Two-electron density-matrix bounds for HAsF with As–H at 2.2 Å, (11e, 8o)

The model geometry is Cs, with these bond lengths in Å: As–F 1.75; As–H 1.54. Angle: H–As–F 95°. From there As–H is set to 2.2 Å, the pieces moving rigidly. H is the Coulomb Hamiltonian of 11 electrons in the 8 natural orbitals of a ²A″ CASSCF/def2-SVP solution, with 16 inner orbitals (12 a′, 4 a″) kept full. This finite model is defined by its integrals in double precision, and its lower bounds say nothing about the continuum.

Orbitals (Cs labels; main atomic weights; outer means beyond the valence shells):
1 (a′): F 2s
2 (a′): As 4s
3 (a″): F 2pπ
4 (a′): F 2p
5 (a′): σ(As–F); F 2p 77%, As 4p 19%
6 (a″): As 4pπ
7 (a′): σ*(As–F); As 4p 50%, F 2p 13%, non-valence 27%
8 (a′): outer F p

The determinant Φ with occupations |22222100⟩ and unpaired spins up lies at −2333.7712 hartree. E is H's lowest doublet eigenvalue, in millihartree (mEh) from there, and −E will be called the correlation energy. How closely does each positivity condition bound E, and what does it forbid?

Energy bounds are rounded outwards (lower ones down, upper ones up). The gaps and percentages that follow come from the printed numbers, and are rounded down where marked ≥.

⟨H⟩ is linear in the one- and two-electron density matrices (the moments), so its minimum under conditions that every state obeys is a lower bound, here certified in interval arithmetic. The minimizing moments are called the optimum. With annihilators a, occupations n = a†a and their total N, ⟨B†B⟩ ≥ 0 for any linear combination B of monomials aa (D), a†a† (Q) or a†a (G). For aaa (T1) or a†aa (T2), the three-electron terms cancel in ⟨B†B + BB†⟩ ≥ 0. With S_z = S = 1/2, the sum rules are ⟨X(N↑ − 6)⟩ = ⟨X(N↓ − 5)⟩ = ⟨XS₊⟩ = 0 for X = 1 or a†a. They fix 15 ↑↑, 30 ↑↓ and 10 ↓↓ electron pairs, and 1, 6 and 3 hole pairs. The 1,596 distinct moments fill blocks of these sizes.
operators | A′ | A″
D, Q, ΔS_z = 0 | 40 | 24
D, Q, ΔS_z = ±1 | 16 | 12
G, ΔS_z = 0 | 80 | 48
G, ΔS_z = ±1 | 40 | 24
T1, ΔS_z = ±1/2 | 120 | 104
T1, ΔS_z = ±3/2 | 26 | 30
T2, ΔS_z = ±1/2 | 408 | 328
T2, ΔS_z = ±3/2 | 120 | 104

H couples Φ by V = 202 mEh to a function with occupations |22220120⟩ that lies Δ = 1866 above it, so those two alone reach about Δ/2 − √(V² + Δ²/4) = −22. Full CI (492 ²A″ functions) gives a state Ψ with the leading weights |22222100⟩ 0.975, |22220120⟩ 0.0081, |22211111⟩ 0.0079, |22202102⟩ 0.0033, |22121210⟩ 0.0027, |22112201⟩ 0.00093 and occupations 2.000, 1.999, 1.996, 1.984, 1.972, 1.004, 0.029, 0.016. Ψ proves E ≤ −63.3567 and is numerically exact, so a lower bound's gap to that is its own slack. Among cheaper upper bounds, CISD (112 functions) gives −61.55, CISDT (302 functions) gives −62.54 and CISDTQ (457 functions) gives −63.326, with excitations counted by orbital occupations.

In the ladder, Pauli caps each spin orbital at one electron. An eigenvalue is the least value of a condition's mean square over B with coefficients of norm 1, and the last column has those below −10⁻⁵ of the next two conditions, at each optimum.
conditions | E ≥ | gap | gap over −E | seconds | eigenvalues
D | −11751 | 11687.6433 | 18447% | 3.5 | Q −4.4, G −25
D+Pauli | −8410 | 8346.6433 | 13174% | 2.7 | Q −1.0, G −7.7
DQ | −298 | 234.6433 | 370% | 3.8 | G −0.55, T1 −0.15
DG | −73.19 | 9.8333 | 16% | 4.9 | Q −0.016, T1 −0.012
DQG | −65.40 | 2.0433 | 3.2% | 6.1 | T1 −0.00091, T2 −0.0015
DQG+T1 | −64.772 | 1.4153 | 2.2% | 9.2 | T2 −0.00058
DQG+T2 | −63.4752 | 0.1185 | 0.19% | 67 | –
DQG+T1+T2 | −63.4751 | 0.1184 | 0.19% | 73 | –

D alone lets orbital 2 [As 4s] hold 5.37 electrons, and Pauli closes 29% of the D gap.

The D+Pauli optimum violates Q, for example on orbitals 2 [As 4s] and 6 [As 4pπ]. For B = a†₂↑a†₆↑, B†B = (1−n₂↑)(1−n₆↑) = 1 − n₂↑ − n₆↑ + n₂↑n₆↑ has the rounded mean 0.000 in Ψ, but −0.949 in that optimum. In all, Q closes 97% of the D+Pauli gap. Imposing this inequality alone gives E ≥ −8164, or 3.0% of the gain from Q. All of Q on these 2 orbitals gives E ≥ −7163, or 15% of that gain.

The DQ optimum violates G, for example on orbitals 4 [F 2p], 5 [σ(As–F)], 7 [σ*(As–F)] and 8 [outer F p]. Take B₁ = a†₈↓a₄↓, B₂ = a†₄↑a₈↑ and B₃ = a†₅↓a₇↓.
rounded mean of | Ψ | DQ
B₁†B₁ = n₄↓(1−n₈↓) = n₄↓ − n₄↓n₈↓ | 0.992 | 0.939
B₂†B₂ = (1−n₄↑)n₈↑ = n₈↑ − n₄↑n₈↑ | 0.008 | 0.060
B₃†B₃ = (1−n₅↓)n₇↓ = n₇↓ − n₅↓n₇↓ | 0.013 | 0.059
B₁†B₂ = a†₄↓a₈↓a†₄↑a₈↑ = a†₄↑a†₄↓a₈↓a₈↑ | −0.058 | −0.241
B₁†B₃ = a†₄↓a₈↓a†₅↓a₇↓ = −a†₄↓a†₅↓a₈↓a₇↓ | 0.039 | 0.239
B₂†B₃ = a†₈↑a₄↑a†₅↓a₇↓ = −a†₅↓a†₈↑a₇↓a₄↑ | −0.006 | 0.000
For B = B₁ + 2B₂ − 2B₃, the last column gives ⟨B†B⟩ = 0.939 + 4×0.060 + 4×0.059 − 4×0.241 − 4×0.239 − 8×0.000 = −0.505, against 0.736 in Ψ. In all, G closes 99.1% of the DQ gap. Imposing this 3×3 block alone gives E ≥ −283, or 6.4% of the gain from G. All of G on these 4 orbitals gives E ≥ −153.3, or 62% of that gain.

The DG optimum violates Q, for example on orbitals 5 [σ(As–F)] and 7 [σ*(As–F)]. Take B₁ = a†₇↑a†₇↓ and B₂ = a†₅↑a†₅↓.
rounded mean of | Ψ | DG
B₁†B₁ = (1−n₇↑)(1−n₇↓) = 1 − n₇↑ − n₇↓ + n₇↑n₇↓ | 0.9799 | 0.9768
B₂†B₂ = (1−n₅↑)(1−n₅↓) = 1 − n₅↑ − n₅↓ + n₅↑n₅↓ | 0.0084 | 0.0073
B₁†B₂ = a₇↓a₇↑a†₅↑a†₅↓ = a†₅↑a†₅↓a₇↓a₇↑ | −0.0897 | −0.0983
In the last column the cross term's size exceeds the Cauchy–Schwarz limit √(0.9768×0.0073) = 0.0844. For B = B₁ + 8B₂, ⟨B†B⟩ = 0.9768 + 64×0.0073 − 16×0.0983 = −0.1288, against 0.0823 in Ψ. In all, Q closes 79% of the DG gap. Imposing this 2×2 block alone gives E ≥ −73.01, or 2.3% of the gain from Q. All of Q on these 2 orbitals gives E ≥ −72.89, or 3.9% of that gain.

The DQG optimum violates T1, for example on orbitals 2 [As 4s], 3 [F 2pπ], 5 [σ(As–F)], 6 [As 4pπ] and 7 [σ*(As–F)]. Take B₁ = a₅↑a₃↓a₂↓ and B₂ = a₇↑a₆↓a₂↓ (braces are anticommutators).
rounded mean of | Ψ | DQG
{B₁†, B₁} = n₂↓n₃↓n₅↑ + (1−n₂↓)(1−n₃↓)(1−n₅↑) = 1 − n₂↓ − n₃↓ − n₅↑ + n₂↓n₃↓ + n₂↓n₅↑ + n₃↓n₅↑ | 0.9832 | 0.9825
{B₂†, B₂} = n₂↓n₆↓n₇↑ + (1−n₂↓)(1−n₆↓)(1−n₇↑) | 0.0019 | 0.0014
{B₁†, B₂} = [n₂↓ + (1−n₂↓)]a†₃↓a†₅↑a₇↑a₆↓ = a†₃↓a†₅↑a₇↑a₆↓ | −0.0393 | −0.0428
In the last column the cross term's size exceeds the Cauchy–Schwarz limit √(0.9825×0.0014) = 0.0371. For B = B₁ + 18B₂, ⟨B†B + BB†⟩ = 0.9825 + 324×0.0014 − 36×0.0428 = −0.1047, against 0.1840 in Ψ. In all, T1 closes 31% of the DQG gap. Imposing this 2×2 block alone gains next to nothing. All of T1 on these 5 orbitals gives E ≥ −65.309, or 14% of the gain from T1.

The DQG optimum violates T2, for example on orbitals 4 [F 2p], 6 [As 4pπ] and 8 [outer F p]. For B = a†₆↓a₈↑a₄↑, {B†, B} = n₄↑(1−n₆↓)n₈↑ + (1−n₄↑)n₆↓(1−n₈↑) = n₆↓ − n₄↑n₆↓ + n₄↑n₈↑ − n₆↓n₈↑ has the mean 0.0003 in Ψ, but −0.0005 in that optimum. In all, T2 closes 94% of the DQG gap. Imposing this inequality alone gives E ≥ −65.37, or 1.6% of the gain from T2. All of T2 on these 3 orbitals gives E ≥ −65.37, or 1.6% of that gain.

The DQG+T1 optimum violates T2, for example on orbitals 4 [F 2p], 5 [σ(As–F)], 7 [σ*(As–F)] and 8 [outer F p]. Take B₁ = a†₇↑a₈↓a₅↓ and B₂ = a†₈↑a₈↓a₄↓.
rounded mean of | Ψ | DQG+T1
{B₁†, B₁} = n₅↓(1−n₇↑)n₈↓ + (1−n₅↓)n₇↑(1−n₈↓) = n₇↑ − n₅↓n₇↑ + n₅↓n₈↓ − n₇↑n₈↓ | 0.01221 | 0.01275
{B₂†, B₂} = n₄↓(1−n₈↑)n₈↓ + (1−n₄↓)n₈↑(1−n₈↓) | 0.00028 | 0.00015
{B₁†, B₂} = −[n₈↓ + (1−n₈↓)]a†₅↓a†₈↑a₇↑a₄↓ = −a†₅↓a†₈↑a₇↑a₄↓ | −0.00159 | −0.00167
In the last column the cross term's size exceeds the Cauchy–Schwarz limit √(0.01275×0.00015) = 0.00138. For B = B₁ + 6B₂, ⟨B†B + BB†⟩ = 0.01275 + 36×0.00015 − 12×0.00167 = −0.00189, against 0.00321 in Ψ. In all, T2 closes 92% of the DQG+T1 gap. Imposing this 2×2 block alone gives E ≥ −64.769, or 0.2% of the gain from T2. All of T2 on these 4 orbitals gives E ≥ −64.714, or 4.5% of that gain.

The optima's moments, here and above, are uncertified. In this selection, n with no arrow counts both spins, and S is an orbital's spin.
rounded mean of | Ψ | DQG+T1+T2 | DQG+T1 | DQG | DQ
n₁ | 2.000 | 2.000 | 1.999 | 1.999 | 2.000
n₂ | 1.999 | 1.999 | 1.999 | 1.998 | 1.992
n₃ | 1.996 | 1.996 | 1.995 | 1.995 | 1.858
n₄ | 1.984 | 1.983 | 1.983 | 1.982 | 1.879
n₅ | 1.972 | 1.972 | 1.971 | 1.971 | 1.881
n₆ | 1.004 | 1.004 | 1.005 | 1.005 | 1.143
n₇ | 0.029 | 0.029 | 0.030 | 0.031 | 0.125
n₈ | 0.016 | 0.017 | 0.017 | 0.017 | 0.121
a†₇↑a†₇↓a₅↓a₅↑ | −0.090 | −0.090 | −0.092 | −0.092 | −0.233
a†₈↑a†₈↓a₄↓a₄↑ | −0.058 | −0.059 | −0.060 | −0.062 | −0.241
a†₇↑a†₇↓a₂↓a₂↑ | −0.017 | −0.017 | −0.021 | −0.025 | −0.036
S₅·S₇ | −0.008 | −0.008 | −0.008 | −0.008 | 0.000
S₄·S₈ | −0.006 | −0.006 | −0.007 | −0.006 | −0.001

So −63.4751 ≤ E ≤ −63.3567. CISD provably holds at least 61.55/65.40 ≥ 94.1% of the correlation energy by DQG, and 61.55/63.4751 ≥ 96.9% by DQG+T1+T2.